Casimir inequalities for a spin-1 Heisenberg strip with two sites and one pentagon per cell

Each cell n ∈ ℤ has spins aₙ and bₙ of length 1 (ħ = 1), and

H = Σₙ [aₙ·bₙ + aₙ·aₙ₊₁ + bₙ·bₙ₊₂].

Bound the ground-state energy per cell, e, in exact rationals by adding angular momenta.

Bounds are rounded outwards (lower ones down, upper ones up), but a fraction's decimal after ≈ is rounded to the nearest. The gap and percentages come from the printed bounds, and the one after “at most” is rounded up.

Averaged over n, let x = ⟨aₙ·bₙ⟩, y = ⟨aₙ·aₙ₊₁⟩ and z = ⟨bₙ·bₙ₊₂⟩, so that e = x + y + z. A block here is two groups of spins, with one coupling inside each and one between them. The pairs in a group of total length A add up to [A(A + 1) − Σs(s + 1)]/2, and groups of lengths A ≥ B have a scalar product in [−B(A + 1), AB]. A block's lowest level, averaged over its images under the lattice's symmetries, is a linear inequality on the means, and a linear program combines these.

Single bonds give x ≥ −2, y ≥ −2 and z ≥ −2, so e ≥ −2 − 2 − 2 = −6.

Blocks of three spins:
- b₃·(b₁ + a₃) ≥ −1×(2 + 1), so x + z ≥ −3 (the last optimum had −4).
- a₂·(a₁ + a₃) ≥ −1×(2 + 1), so y ≥ −3/2 (was −2).
Then e = (x + z) + y ≥ −3 − 3/2 = −9/2 = −4.5. An optimal point is x = −3/2, y = −3/2, z = −3/2.

Blocks of four spins:
- a₂·(a₁ + b₂ + a₃) ≥ −1×(3 + 1), so x + 2y ≥ −4 (was −9/2).
- b₃·(b₁ + a₃ + b₅) ≥ −1×(3 + 1), so x + 2z ≥ −4 (was −9/2).
Then e = (1/2)(x + 2y) + (1/2)(x + 2z) ≥ −2 − 2 = −4. An optimal point is x = −1, y = −3/2, z = −3/2. Such blocks of five or six gain nothing in x, y and z alone.

Bring in the uncoupled p = ⟨aₙ·bₙ₊₁ + bₙ·aₙ₊₁⟩/2 and q = ⟨aₙ·aₙ₊₂⟩, which must cancel in the end:
- With a₂ + b₂ of length 0, 1 or 2, (a₁ + a₃)·(a₂ + b₂) + 3 a₂·b₂ is at least 0 − 6 = −6, −3 − 3 = −6 or −6 + 3 = −3, so 3x + 2y + 2p ≥ −6.
- With a₁ + b₂ + a₃ of length 0, 1, 2 or 3, 3 a₂·(a₁ + b₂ + a₃) + a₁·b₂ + a₁·a₃ + b₂·a₃ is at least 0 − 3 = −3, −6 − 2 = −8, −9 + 0 = −9 or −12 + 3 = −9, so 3x + 6y + 2p + q ≥ −9.
- With b₁ + b₃ of length 0, 1 or 2, −a₂·(b₁ + b₃) + b₁·b₃ is at least 0 − 2 = −2, −1 − 1 = −2 or −2 + 1 = −1, so z − 2p ≥ −2.
- a₁·a₃ ≤ 1×1, so q ≤ 1.
Then e = (1/20)(3x + 2y + 2p) + (3/20)(3x + 6y + 2p + q) + (2/5)(x + 2z) + (1/5)(z − 2p) − (3/20)q ≥ −3/10 − 27/20 − 8/5 − 2/5 − 3/20 = −19/5 = −3.8. An optimal point is x = −8/5, y = −1, z = −6/5, p = 2/5, q = 1.

Bring in the uncoupled r = ⟨aₙ·bₙ₊₂ + bₙ·aₙ₊₂⟩/2 and t = ⟨bₙ·bₙ₊₄⟩, which must cancel in the end:
- With b₁ + a₃ + b₅ of length 0, 1, 2 or 3, 3 b₃·(b₁ + a₃ + b₅) + b₁·a₃ + b₁·b₅ + a₃·b₅ is at least 0 − 3 = −3, −6 − 2 = −8, −9 + 0 = −9 or −12 + 3 = −9, so 3x + 6z + 2r + t ≥ −9.
- With a₁ + b₁ of length 0, 1 or 2, −2 a₃·(a₁ + b₁) + a₁·b₁ is at least 0 − 2 = −2, −2 − 1 = −3 or −4 + 1 = −3, so x − 2q − 2r ≥ −3.
- With a₁ + b₁ of length 0, 1 or 2, −a₃·(a₁ + b₁) + a₁·b₁ is at least 0 − 2 = −2, −1 − 1 = −2 or −2 + 1 = −1, so x − q − r ≥ −2.
- With a₂ + a₃ of length 0, 1 or 2, −b₁·(a₂ + a₃) + a₂·a₃ is at least 0 − 2 = −2, −1 − 1 = −2 or −2 + 1 = −1, so y − p − r ≥ −2.
- b₁·b₅ ≤ 1×1, so t ≤ 1.
Then e = (3/22)(3x + 6y + 2p + q) + (7/44)(3x + 6z + 2r + t) + (1/44)(x − 2q − 2r) + (1/11)(x − q − r) + (2/11)(y − p − r) + (1/22)(z − 2p) − (7/44)t ≥ −27/22 − 63/44 − 3/44 − 2/11 − 4/11 − 1/11 − 7/44 = −155/44 ≈ −3.5227. An optimal point is x = −1, y = −53/44, z = −29/22, p = 15/44, q = 6/11, r = 5/11, t = 1.

All two-group blocks of up to six among nine consecutive spins (ordered a₁, b₁, a₂, …), with 13 unknowns, give e ≥ −3.5116 from 12 inequalities, a separate certificate that is not printed. The uncoupled p, q, r and t were picked with hindsight, by trying subsets of the means in this program's certificate.

From above, take products of blocks in which two groups at full length are coupled to their least total spin. The projection theorem gives the moments, and a bond between blocks has their product. Periods of 1, 2, 3 and 4 cells were searched.
- Single spins, repeated every four cells: point a₁, a₃, b₃, b₄ up and b₁, a₂, b₂, a₄ down. Then x = (−2×1 + 2×1)/4 = 0, y = −1 and z = −1, so e ≤ −2.
- Pairs, repeated every four cells: couple a₃ with a₄ to a singlet, so that ⟨a₃·a₄⟩ = −2; point a₁, b₂, b₃ up and b₁, a₂, b₄ down. Then x = (−2×1 + 2×0)/4 = −1/2, y = (−1 + 2×0 − 2)/4 = −3/4 and z = −1, so e ≤ −9/4 = −2.25.
- Up to five spins, repeated every four cells: couple b₁ + a₂ (spin 2) with a₁ to total spin 1, pointing up, so that, for example, ⟨a₁·b₁⟩ = −3/2, ⟨bᶻ₁⟩ = 3/4 and ⟨aᶻ₁⟩ = −1/2; couple b₂ + b₃ + a₄ (spin 3) with a₃ + b₄ (spin 2) to total spin 1, pointing down, so that, for example, ⟨b₂·a₃⟩ = −4/3, ⟨bᶻ₂⟩ = −2/3 and ⟨aᶻ₃⟩ = 1/2. Then x = (−3/2 − 1/2 − 2×4/3)/4 = −7/6, y = (−3/2 + 3/8 − 4/3 + 1/3)/4 = −17/32 and z = (−2×1/2 − 4/3 − 1/3)/4 = −2/3, so e ≤ −227/96 ≈ −2.3646.

Numerically, locally translation-invariant density matrices on 7 spins certify e ≥ −3.621 (0.5 s for the best cluster tried), and a matrix-product state of bond dimension 32 certifies e ≤ −3.070 (1 s). The gap between the rational bounds −3.5116 (from all two-group blocks) and −227/96 is 1.15, about 37% of |e| ≈ 3.070. By the numerical bounds, the rational lower bound's own error is at most 39% of that gap.

The matrix-product state has x = −0.852, y = −1.067, z = −1.151, p = 0.190, q = 0.438, r = 0.247 and t = 0.721 (uncertified). Its excess over −155/44, which includes its own error, is the sum of each inequality's slack times its multiplier:

inequality | slack | multiplier | product
3x + 6y + 2p + q ≥ −9 | 0.860 | 3/22 | 0.117
3x + 6z + 2r + t ≥ −9 | 0.753 | 7/44 | 0.120
x − 2q − 2r ≥ −3 | 0.778 | 1/44 | 0.018
x − q − r ≥ −2 | 0.463 | 1/11 | 0.042
y − p − r ≥ −2 | 0.496 | 2/11 | 0.090
z − 2p ≥ −2 | 0.469 | 1/22 | 0.021
t ≤ 1 | 0.279 | 7/44 | 0.044

These products, from the rounded means, add up to 0.452.

With coupling J on the z bonds, e = x + y + Jz. Keep to coupled pairs. Other blocks then matter too:
- b₃·(b₁ + b₅) ≥ −1×(2 + 1), so z ≥ −3/2.

J | optimal x, y, z | e ≥
0 to 1 | −2, −1, −1 | −3 − J
1 to 4 | −1, −3/2, −3/2 | −5/2 − (3/2)J